Bound states of a network with three attractive vertices and two leads

The wires are AB, AC, DE, DH, FG, GH of length 1; BH, CD, EF, EG of length 2. Half-infinite leads start at B and E. A continuous ψ has the energy ∫ψ′² + Σαψ(vertex)², with α = −2 at E and G; α = −1 at B; α = 0 at D and H; α = 1 at A, C and F. Count the levels λ = −κ² below the continuum, and bound them.

Bounds on λ and κ are rounded outwards (lower ones down, upper ones up), and for the supersolution κ coth κℓ is rounded down and κ/sinh κℓ up. Percentages and factors come from the printed bounds, and are rounded up.

For given vertex values, named after the vertices, the least energy is approached with ψ linear on the wires and nearly constant on the leads:

3A² + B²/2 + 5C²/2 + 5D²/2 + 5F²/2 + G²/2 + 5H²/2 − 2AB − 2AC − BH − CD − 2DE − 2DH − EF − EG − 2FG − 2GH
= 3(A − B/3 − C/3)² + (1/6)(B − 2C − 3H)² + (3/2)(C − D/3 − 2H/3)² + (7/3)(D − 3E/7 − 4H/7)² + (5/2)(F − E/5 − 2G/5)² − (37/70)(E + 49G/37 + 40H/37)² + (38/37)(G − 9H/38)² + (5/38)H².

With one negative square, there is exactly one negative level.

Cutting every wire at its midpoint lowers all levels, and forcing ψ = 0 at a vertex's neighbours raises the lowest. Either way, each attractive vertex is left at the centre of a star, whose κ solves one equation.

vertex | cut star | pinned star
B | κ[1 + tanh(κ/2) + tanh(κ)] = 1, κ ≤ 0.562 | unbound: Σ1/ℓ = 3/2 ≥ 1
E | κ[1 + tanh(κ/2) + 2 tanh(κ)] = 2, κ ≤ 0.758 | unbound: Σ1/ℓ = 2 ≥ 2
G | κ[2 tanh(κ/2) + tanh(κ)] = 2, κ ≤ 1.107 | unbound: Σ1/ℓ = 5/2 ≥ 2

So λ₁ ≥ −1.23. No pinned star binds, though the network does.

For given vertex values, the least energy plus κ²∫ψ² is a quadratic form. Its matrix Q has the diagonal α + κ×(leads) + Σκ coth κℓ and the off-diagonals −κ/sinh κℓ. At κ = 0.66, (κ coth κℓ, κ/sinh κℓ) is (1.141, 0.931) for ℓ = 1; (0.761, 0.380) for ℓ = 2. Rounded down and applied to (4, 9, 4, 20, 38, 24, 58, 25), Q gives

A: 3.282×4 − 0.931×(9 + 4) = 1.025
B: 1.562×9 − 0.931×4 − 0.380×25 = 0.834
C: 2.902×4 − 0.931×4 − 0.380×20 = 0.284
D: 3.043×20 − 0.380×4 − 0.931×(38 + 25) = 0.687
E: 1.323×38 − 0.931×20 − 0.380×(24 + 58) = 0.494
F: 2.902×24 − 0.380×38 − 0.931×58 = 1.21
G: 1.043×58 − 0.380×38 − 0.931×(24 + 25) = 0.435
H: 3.043×25 − 0.380×9 − 0.931×(20 + 58) = 0.037

Such a positive vector with no negative row (a supersolution) makes Q positive semidefinite, so λ₁ ≥ −0.4356. In general Q has one negative pivot for each level below −κ². Take the pivots from A to H.

At κ = 0.654 they are 3.28, 1.28, 2.58, 2.98, 1.02, 2.75, 0.471, 0.022, and at 0.653 the negative one is H's −0.0023, so −0.4278 ≤ λ₁ ≤ −0.4264.

Against that upper bound, κ² of the deepest cut star overstates the binding energy by at most a factor of 2.9, and the supersolution, with κ set just above the numerical ground state's, overstates it by at most 2.2%.

With R the inverse of the zero-energy form's matrix, changing one α by −1/Rᵥᵥ makes that form singular, and a level passes through zero.

vertex | α | Rᵥᵥ | the count becomes
A | 1 | 113/5 | 2 for α < 108/113 ≈ 0.956
B | −1 | 752/5 | 2 for α < −757/752 ≈ −1.01
C | 1 | 4 | 2 for α < 3/4
D | 0 | 2/5 | 2 for α < −5/2
E | −2 | 73/5 | 2 for α < −151/73 ≈ −2.07
F | 1 | 3/5 | 2 for α < −2/3
G | −2 | 7/5 | 2 for α < −19/7 ≈ −2.71
H | 0 | 38/5 | 2 for α < −5/38 ≈ −0.132